SiH₃ torsion in 3-silylpyrrole: the A–E splitting

The SiH₃ group of 3-silylpyrrole (SMILES [SiH3]c1cc[nH]c1) turns about its Si–C bond. In cm⁻¹, on 2π-periodic functions,

H = −3.17 d²/dφ² + V, V = 170(1 − cos 3φ)/2 + 6(1 − cos 6φ)/2.

V was fitted to MP2/def2-TZVP energies along a relaxed scan, and F = 3.17 comes from the reduced moment of inertia; the rounded numbers define H.

H mixes the waves exp(imφ) only within a class of m modulo 3. Let E_A and E_E be the lowest levels for m ≡ 0 and m ≡ 1, and bound δ = E_E − E_A. All claims are about this model, not about experiment.

Bounds, including derived ones, are rounded outwards (lower ones down, upper ones up). Widths, ratios and the difference of two Ritz values come from the printed numbers.

With c = cos 3φ, V = 91 − 85c − 6c² ≥ 0. The positive function exp(bc) has local energy Hψ/ψ = V + 28.53(bc − b²(1 − c²)). At b = 1.16 that is 52.61003 − 51.9052c + 32.38997c², least at c = 0.801, so by Barta's inequality both levels are at least 31.81.

In plane waves the diagonal is 3.17m² + 88, and m is coupled to m ± 3 by −42.5 and to m ± 6 by −1.5. For E_E keep the 3 waves m = −2, 1, 4, whose diagonal entries are 100.68, 91.17, 138.72. The lowest eigenvector of this block is about (0.553, 0.761, 0.340), and gives E_E ≤ 41.3.

Since V ≥ 0 and E_E ≤ 41.3, on the omitted waves H − E_E is at least the diagonal matrix 3.17m² − 41.3, which is 37.95 at m = −5, 114.03 at m = 7, 161.58 at m = −8 and 275.7 at m = 10, and larger beyond. Eliminating them (a Schur complement) therefore takes at most Σₘ H_am H_mb/(3.17m² − 41.3) from the block, as a matrix in a and b. The corners lose 42.5²/37.95 + 1.5²/161.58 = 47.609 at m = −2 and 42.5²/114.03 + 1.5²/275.7 = 15.848 at m = 4; the off-diagonal entries beside them lose 1.68 and 0.559, and the diagonal loses 0.0790 at m = 1. With 17.3 subtracted from its diagonal, the lowered block has the positive pivots 35.77, 19.22, 0.59. So E_E ≥ 17.3.

Keeping more waves of least |m| in each class gives:

waves | E_A | E_E | δ | width/final δ | time
1 | ≤ 88.0 | ≤ 91.2 | no bound | – | 1 ms
3 | [27.9, 40.0] | [17.3, 41.3] | [−23, 14] | 1500 | 7 ms
5 | [34.58, 34.92] | [34.49, 35.11] | [−0.43, 0.53] | 39 | 20 ms
7 | [34.6753, 34.6805] | [34.698, 34.711] | [0.017, 0.036] | 0.77 | 30 ms
9 | [34.676196, 34.676237] | [34.70075, 34.70087] | [0.02451, 0.02468] | 0.0069 | 40 ms
11 | [34.67620054, 34.67620073] | [34.70077034, 34.70077096] | [0.02456961, 0.02457042] | 3.3×10⁻⁵ | 70 ms

With 1 wave the omitted floor, 28.53 at |m| = 3, is not above the rounded upper bound 88, so E_A has no Schur bound. Barta's bound misses E_A by 2.9, or 120 times δ, and the Schur bound overtakes it with 5 waves. The two levels' brackets separate with 7 waves. The difference of two Ritz values is no bound: with 5 waves it is 0.19. For 3-silylpyrrole the splitting is 736.57 to 736.61 MHz, 0.00775 of the free rotor's value 3.17 cm⁻¹.

Changing one thing at a time:

change | waves | E_A | δ | lower end/0.02456961
SiD₃ (F = 1.74) | 15 | [26.193, 26.194] | [0.0006677, 0.0006678] | 0.0272
SiT₃ (F = 1.26) | 17 | [22.466, 22.467] | [5.899×10⁻⁵, 5.900×10⁻⁵] | 0.00240
cos 6φ term dropped | 11 | [32.910, 32.911] | [0.0270566, 0.0270568] | 1.10
coefficient 170 lowered to 140 | 11 | [31.536, 31.537] | [0.05177, 0.05178] | 2.11
coefficient 170 raised to 200 | 13 | [37.548, 37.549] | [0.01226, 0.01227] | 0.499

Without the term in cos 6φ H is Mathieu's operator with q = 170/28.53 ≈ 5.95864. The deep-well formula 171.18·√(2/π)·q^(3/4)·exp(−4√q) gives 0.02994, which is 1.11 times the certified 0.0270566.

Gaps and ratios use the printed bounds unless stated. Intermediate decimals and uncertified values are each rounded from full precision. The final splitting is the row with 11 waves.